The order of the levels of the arctan-regularized Coulomb potential

In the continuum in three dimensions, H = −½∇² + V(r) in atomic units, with V(r) = −arctan(0.25r)/r. A level's label starts with its number of radial nodes plus ℓ + 1. In what order do the lowest levels come, and how short a proof does each step have?

Bounds are rounded outwards (lower ones down, upper ones up), and each staircase's heights away from the curve that it bounds, sometimes with an extra margin. Gaps between levels come from the printed numbers.

At a fixed energy ε, w = √r times the radial function obeys w″ = Qw in the variable ln r, with Q = (ℓ + ½)² + 2r²(V − ε). By Sturm's theorem its zeros count the sector's levels below ε, and raising Q can only remove zeros. So a staircase above Q can prove that one level is below ε, and a staircase below Q that the next is above. The table lists consecutive levels from a validated integration, with the running number of states, not counting spin. It then gives the gap to the next level, between the middles of their intervals and relative to the lower one's binding energy, a separating ε, and the fewest steps found for the two staircases, with at most 60 each and round radii.

level | E between | states | gap | ε | steps
1s | −0.1451 and −0.1450 | 1 | 31% | −0.12 | 6 + 3
2p | −0.1003 and −0.1002 | 4 | 19% | −0.091 | 9 + 11
2s | −0.08127 and −0.08126 | 5 | 14% | −0.073 | 15 + 11
3d | −0.07004 and −0.07003 | 10 | 13% | −0.066 | 12 + 14
3p | −0.06105 and −0.06104 | 13 | 15% | −0.056 | 16 + 24
3s | −0.05168 and −0.05167 | 14 | 3.3% | – | none found
4f | −0.04998 and −0.04997 | 21 | 8.4% | −0.048 | 15 + 21
4d | −0.04579 and −0.04578 | 26 | 11% | −0.044 | 29 + 21
4p | −0.04095 and −0.04094 | 29 | – | – | –

Two of these pairs of staircases are written out below. On a step of height ±k², let a be k times its length in ln r. Then y = w′/w becomes k(y + k tanh a)/(k + y tanh a) for +k², and k(y − k tan a)/(k + y tan a) for −k². A finite first step starts w at y = k, and the last step adds a zero if it's entered with y < −k. A wall is an infinitely high step, which starts w at zero or ends the count. Each row gives the radius where a step ends, its height (proved in interval arithmetic), a, the new y and the zeros so far. The proof itself uses unrounded a and y.

For 2s < −0.073, Q = 0.25 + 0.146r² − 2r arctan(0.25r), and a staircase above Q must give at least two zeros:
r | height | a | y | zeros
0.95 | 0.26 | – | 0.5099 | 0
1.45 | −0.06 | 0.1036 | 0.3983 | 0
1.9 | −0.45 | 0.1813 | 0.2483 | 0
2.35 | −0.9 | 0.2017 | 0.05156 | 0
2.9 | −1.44 | 0.2524 | −0.2550 | 0
3.5 | −2.16 | 0.2764 | −0.7067 | 0
4.3 | −2.99 | 0.3560 | −1.591 | 0
8 | −4.11 | 1.259 | 5.497 | 1
13 | −8.12 | 1.383 | −0.8532 | 1
14.5 | −6.8 | 0.2848 | −1.788 | 1
16 | −4.79 | 0.2154 | −2.760 | 1
18 | −1.12 | 0.1246 | −4.297 | 1
21 | 6.57 | 0.3951 | −9.008 | 1
29.5 | 42.59 | 2.218 | 7.571 | 2
∞ | wall | – | – | 2

For 3d > −0.073, Q = 6.25 + 0.146r² − 2r arctan(0.25r), and a staircase below Q must give no zeros:
r | height | a | y | zeros
3.7 | 2.72 | – | 1.649 | 0
4.8 | 1.2 | 0.2851 | 1.378 | 0
5.7 | 0.06 | 0.04209 | 1.122 | 0
6.5 | −0.84 | 0.1204 | 0.8810 | 0
7.4 | −1.67 | 0.1676 | 0.5939 | 0
8.5 | −2.43 | 0.2160 | 0.2323 | 0
13.5 | −3 | 0.8013 | −1.366 | 0
15.5 | −1.78 | 0.1843 | −1.996 | 0
18 | 0.46 | 0.1014 | −2.744 | 0
21.5 | 4.87 | 0.3921 | −3.583 | 0
∞ | 14.1 | – | k ≈ 3.755 | 0

For 3d < −0.066, Q = 6.25 + 0.132r² − 2r arctan(0.25r), and a staircase above Q must give at least one zero:
r | height | a | y | zeros
3.7 | 6.26 | – | 2.502 | 0
5 | 2.54 | 0.4799 | 1.890 | 0
6.1 | 0.59 | 0.1527 | 1.461 | 0
7.1 | −0.92 | 0.1456 | 1.079 | 0
8.2 | −2.11 | 0.2092 | 0.6659 | 0
9.4 | −3.19 | 0.2439 | 0.2026 | 0
14 | −4.05 | 0.8017 | −1.700 | 0
16 | −2.38 | 0.2060 | −2.627 | 0
18.5 | 1.19 | 0.1584 | −3.949 | 0
22 | 8.94 | 0.5181 | −6.806 | 0
29.5 | 36.4 | 1.770 | 17.27 | 1
∞ | wall | – | – | 1

For 3p > −0.066, Q = 2.25 + 0.132r² − 2r arctan(0.25r), and a staircase below Q must give at most one zero:
r | height | a | y | zeros
1.75 | 1.21 | – | 1.100 | 0
2.55 | 0.21 | 0.1725 | 0.8356 | 0
3.2 | −0.72 | 0.1927 | 0.5621 | 0
3.8 | −1.62 | 0.2187 | 0.2542 | 0
4.4 | −2.53 | 0.2332 | −0.1190 | 0
5.1 | −3.56 | 0.2786 | −0.6708 | 0
5.9 | −4.67 | 0.3149 | −1.529 | 0
7.1 | −6.12 | 0.4580 | −3.954 | 0
15.5 | −8.73 | 2.307 | −0.2793 | 1
18 | −6.91 | 0.3931 | −1.432 | 1
20.5 | −3.66 | 0.2488 | −2.369 | 1
23.5 | 1.22 | 0.1509 | −3.246 | 1
29.5 | 9.24 | 0.6912 | −3.956 | 1
∞ | 32.39 | – | k ≈ 5.691 | 1